Magnetization steps of spins 1/2 on a 15-site fragment of the simple cubic lattice

All 15 sites have spin s = 1/2. H = Σ J Sᵢ·Sⱼ over 20 bonds:
J = 1 on 1–2, 1–5, 2–7, 3–4, 3–9, 4–11, 5–6, 5–7, 5–12, 6–8, 7–8, 7–13, 8–9, 8–10, 9–11, 9–14, 10–11, 11–15, 12–13, 14–15
Bound the lowest energy E(S) of each total spin. With M the total Sᶻ, which M are provably the ground state's in H − hM?

Bounds on E(S) are rounded outwards (lower ones down, upper ones up), and the largest ε is rounded up. Gaps, steps and percentages come from the printed numbers.

The polarized state has E(15/2) = 20×0.25 = 5. A magnon Σ uᵢS⁻ᵢ lowers this by ε if εuᵢ = Σⱼ J sⱼ(uᵢ − uⱼ). Here Σⱼ J sⱼ is 1 on {1,2,3,4,6,10,12,13,14,15} and 2 on {5,7,8,9,11}, which leads to ε(ε − 1/2)²(ε − 3/2)²(ε⁵ − 7ε⁴ + (69/4)ε³ − 18ε² + (29/4)ε − 9/16)(ε⁵ − 9ε⁴ + (121/4)ε³ − 47ε² + (133/4)ε − 135/16) = 0. The largest ε is just under 3.2368. Magnons are bosons whose hard cores and SᶻSᶻ repulsion (J > 0) only raise the energy, so E(15/2 − k) ≥ 5 − 3.2368k, and ε is the saturation field.

For S = 11/2, split H − 2.75M into solvable pieces, whose minima add up to a lower bound. S(A) sums the spins on the sites A, and a ⊗ b → c gives the sizes of two spins and of their sum. M′ is a piece's own M:
  S₁·S₂ − M′ is least at 1/2 ⊗ 1/2 → 0: −0.75 − 1×0 = −0.75; likewise S₃·S₄, S₁₂·S₁₃ and S₁₄·S₁₅
  0.4 S₅·S₇ − 0.4M′ is least at 1/2 ⊗ 1/2 → 0: 0.4×(−0.75) − 0.4×0 = −0.3; likewise S₉·S₁₁
  0.4 S₇·S₈ − 0.4M′ is least at 1/2 ⊗ 1/2 → 0: 0.4×(−0.75) − 0.4×0 = −0.3; likewise S₈·S₉
  0.1 S₅·S(1,6) − 0.15M′ is least at 1/2 ⊗ 1 → 1/2: 0.1×(−1) − 0.15×(1/2) = −0.175; likewise S₅·S(6,12), S₁₁·S(4,10) and S₁₁·S(10,15)
  0.4 S₅·S(1,12) − 0.6M′ is least at 1/2 ⊗ 1 → 1/2: 0.4×(−1) − 0.6×(1/2) = −0.7; likewise S₁₁·S(4,15)
  0.5 S₅·S(1,6,12) − M′ is least at 1/2 ⊗ 3/2 → 1: 0.5×(−1.25) − 1×1 = −1.625; likewise S₁₁·S(4,10,15)
  S₇·S(2,13) − 1.5M′ is least at 1/2 ⊗ 1 → 1/2: −1 − 1.5×(1/2) = −1.75; likewise S₉·S(3,14)
  0.3 S₇·S(5,8) − 0.05M′ is least at 1/2 ⊗ 1 → 1/2: 0.3×(−1) − 0.05×(1/2) = −0.325; likewise S₉·S(8,11)
  0.7 S₈·S(6,10) − 1.05M′ is least at 1/2 ⊗ 1 → 1/2: 0.7×(−1) − 1.05×(1/2) = −1.225
  0.3 S(5,8)·S(6,7) − 0.4M′ is least at 1 ⊗ 1 → 1: 0.3×(−1) − 0.4×1 = −0.7; likewise S(8,11)·S(9,10)
Bonds in several pieces get their full J: 0.5 + 0.4 + 0.1 = 1 on 1–5; 0.5 + 0.3 + 2×0.1 = 1 on 5–6; 0.4 + 2×0.3 = 1 on 5–7, 7–8; 0.7 + 0.3 = 1 on 6–8 (and bonds equivalent by symmetry). The pieces' fields total 2×1 + 0.6 + 0.15 = 2.75 on 1, 4, 12, 15; 1.5 + 1 = 2.5 on 2, 3, 13, 14; 1 + 0.6 + 2×0.4 + 2×0.15 + 0.05 = 2.75 on 5, 11; 1.05 + 1 + 0.4 + 2×0.15 = 2.75 on 6, 10; 1.5 + 3×0.4 + 0.05 = 2.75 on 7, 9; 1.05 + 4×0.4 + 2×0.05 = 2.75 on 8. The field missing on single spins costs at most 4×0.25×(1/2) = 0.5. The sum is −4×0.75 − 2×0.3 − 2×0.3 − 4×0.175 − 2×0.7 − 2×1.625 − 2×1.75 − 2×0.325 − 1.225 − 2×0.7 − 0.5 = −16.825, so at M = S, E(S) ≥ −16.825 + 2.75S.

A moment bound minimizes ⟨H⟩ requiring only ⟨O†O⟩ ≥ 0 for spin polynomials O of a given degree (at degree 3, scalars and vectors on connected sites), and that S² acts as S(S+1) in the moments used. From degree 2 it also uses two facts about a sector's lowest state: ⟨[H, Sᵢ·Sⱼ×Sₖ]⟩ = 0, and ⟨[O, [H, O]]⟩ ≥ 0 for O = Σ c Sᵢ·Sⱼ. At S = 11/2 the sizes are 33 (<0.1 s), 865 (2 s) and 1943 (6 s) moments. Certified bounds on E(S), with the pieces retuned for each S:
S | multiplets | magnons ≥ | pieces ≥ | degree 1 ≥ | degree 2 ≥ | degree 3 ≥ | trial ≤
13/2 | 14 | 1.763 | 1.590 | −7.805 | 1.763 | 1.763 | 1.764
11/2 | 90 | −1.474 | −1.688 | −9.864 | −1.144 | −1.108 | −1.102
9/2 | 350 | −4.711 | −4.285 | −11.543 | −3.380 | −3.277 | −3.247
7/2 | 910 | −7.948 | −6.432 | −12.873 | −5.074 | −4.956 | −4.892
5/2 | 1638 | −11.184 | −7.800 | −13.880 | −6.350 | −6.253 | −6.186
3/2 | 2002 | −14.421 | −8.500 | −14.584 | −7.309 | −7.206 | −7.127
1/2 | 1430 | −17.658 | −8.500 | −15.001 | −7.901 | −7.882 | −7.878

Relative to the spectrum's width, about 5 + 7.878 = 12.878, the worst gaps to the trial energies are 76% for magnons (at S = 1/2), 13% for pieces (at S = 5/2), 74% for degree 1 (at S = 13/2), 1.4% for degree 2 (at S = 3/2) and 0.61% for degree 3 (at S = 3/2).

M = S is lowest wherever its trial energy − hS is below the lower bound − hS′ of every other spin S′. That proves these steps below saturation:
  M = 1/2 between h = 0 and −7.206 + 7.878 = 0.672
  M = 3/2 between h = −7.127 + 7.882 = 0.755 and −6.253 + 7.127 = 0.874
  M = 5/2 between h = −6.186 + 7.206 = 1.02 and −4.956 + 6.186 = 1.23
  M = 7/2 between h = −4.892 + 6.253 = 1.361 and −3.277 + 4.892 = 1.615
  M = 9/2 between h = −3.247 + 4.956 = 1.709 and −1.108 + 3.247 = 2.139
  M = 11/2 between h = −1.102 + 3.277 = 2.175 and 1.763 + 1.102 = 2.865
  M = 13/2 between h = 1.764 + 1.108 = 2.872 and 5 − 1.764 = 3.236
The widest of these, at 11/15 of the full M, spans 21% of the saturation field. The graph is bipartite, so Lieb–Mattis gives S = 1/2 at h = 0 without any numerics.